Magnetization steps of spins 3/2 on a pentagonal prism

All 10 sites have spin s = 3/2. H = Σ J Sᵢ·Sⱼ over 15 bonds:
J = 1 on 1–2, 1–5, 1–6, 2–3, 2–7, 3–4, 3–8, 4–5, 4–9, 5–10, 6–7, 6–10, 7–8, 8–9, 9–10
Bound the lowest energy E(S) of each total spin. With M the total Sᶻ, which M are provably the ground state's in H − hM?

Bounds on E(S) are rounded outwards (lower ones down, upper ones up), and the largest ε is rounded up. Gaps, steps and percentages come from the printed numbers.

The polarized state has E(15) = 15×2.25 = 33.75. A magnon Σ uᵢS⁻ᵢ lowers this by ε if εuᵢ = Σⱼ J sⱼ(uᵢ − uⱼ). Here Σⱼ J sⱼ is 4.5 on every site, which leads to ε(ε − 3)(ε² − (15/2)ε + 45/4)²(ε² − (27/2)ε + 171/4)² = 0. The largest ε is the top root of ε² − (27/2)ε + 171/4, just under 8.4271 (2-fold). With each spin split into 2s spins 1/2, magnons are bosons whose hard cores and SᶻSᶻ repulsion (J > 0) only raise the energy, so E(15 − k) ≥ 33.75 − 8.4271k, and ε is the saturation field.

For S = 10, split H − 6M into solvable pieces, whose minima add up to a lower bound. S(A) sums the spins on the sites A, and a ⊗ b → c gives the sizes of two spins and of their sum. M′ is a piece's own M:
  0.5 S₁·S₂ − M′ is least at 3/2 ⊗ 3/2 → 1: 0.5×(−2.75) − 1×1 = −2.375; likewise S₁·S₅, S₂·S₃, S₃·S₄, S₄·S₅, S₆·S₇, S₆·S₁₀, S₇·S₈, S₈·S₉ and S₉·S₁₀
  0.5 S(1,7)·S(2,6) − 2M′ is least at 3 ⊗ 3 → 3: 0.5×(−6) − 2×3 = −9; likewise S(1,10)·S(5,6), S(2,8)·S(3,7), S(3,9)·S(4,8) and S(4,10)·S(5,9)
Bonds in several pieces get their full J: 2×0.5 = 1 on 1–2, 1–6 (and bonds equivalent by symmetry). The pieces' fields total 2×2 + 2×1 = 6 on every site. The sum is −10×2.375 − 5×9 = −68.75, so at M = S, E(S) ≥ −68.75 + 6S.

A moment bound minimizes ⟨H⟩ requiring only ⟨O†O⟩ ≥ 0 for spin polynomials O of a given degree (at degree 3, scalars and vectors on connected sites), and that S² acts as S(S+1) in the moments used. From degree 2 it also uses two facts about a sector's lowest state: ⟨[H, Sᵢ·Sⱼ×Sₖ]⟩ = 0, and ⟨[O, [H, O]]⟩ ≥ 0 for O = Σ c Sᵢ·Sⱼ. At S = 10 the sizes are 5 (<0.1 s), 76 (<0.1 s) and 375 (0.3 s) moments. Certified bounds on E(S), with the pieces retuned for each S:
S | multiplets | magnons ≥ | pieces ≥ | degree 1 ≥ | degree 2 ≥ | degree 3 ≥ | trial ≤
14 | 9 | 25.322 | 24.750 | 9.901 | 24.975 | 25.307 | 25.323
13 | 45 | 16.895 | 15.750 | 2.035 | 16.779 | 17.059 | 17.378
12 | 165 | 8.468 | 7.250 | −5.268 | 9.159 | 9.494 | 9.956
11 | 485 | 0.041 | −0.750 | −12.010 | 2.111 | 2.497 | 3.068
10 | 1197 | −8.386 | −8.750 | −18.189 | −4.363 | −3.941 | −3.287
9 | 2553 | −16.813 | −14.750 | −23.807 | −10.263 | −9.816 | −9.077
8 | 4785 | −25.240 | −20.750 | −28.864 | −15.584 | −15.124 | −14.325
7 | 7965 | −33.667 | −26.250 | −33.358 | −20.323 | −19.858 | −19.020
6 | 11,845 | −42.094 | −31.250 | −37.291 | −24.479 | −24.015 | −23.161
5 | 15,753 | −50.521 | −36.250 | −40.662 | −28.045 | −27.588 | −26.746
4 | 18,657 | −58.949 | −39.250 | −43.471 | −30.993 | −30.568 | −29.773
3 | 19,425 | −67.376 | −41.250 | −45.718 | −33.329 | −32.941 | −32.244
2 | 17,225 | −75.803 | −41.250 | −47.403 | −35.067 | −34.703 | −34.161
1 | 11,925 | −84.230 | −41.250 | −48.527 | −36.217 | −35.853 | −35.529
0 | 4269 | −92.657 | −41.250 | −49.089 | −36.792 | −36.406 | −36.357

Relative to the spectrum's width, about 33.75 + 36.357 = 70.107, the worst gaps to the trial energies are 80% for magnons (at S = 0), 14% for pieces (at S = 5), 22% for degree 1 (at S = 14), 1.9% for degree 2 (at S = 6) and 1.2% for degree 3 (at S = 6).

M = S is lowest wherever its trial energy − hS is below the lower bound − hS′ of every other spin S′. That proves these steps below saturation:
  M = 0 between h = 0 and −35.853 + 36.357 = 0.504
  M = 13 between h = 17.378 − 9.494 = 7.884 and 25.322 − 17.378 = 7.944
  M = 14 between h = 25.323 − 17.059 = 8.264 and 33.75 − 25.323 = 8.427
The widest of these, at M = 0, spans 6.0% of the saturation field. The table leaves M = 1, 2, 3, 4, 5, 6, 7, 8, 9, 10, 11 and 12 undecided.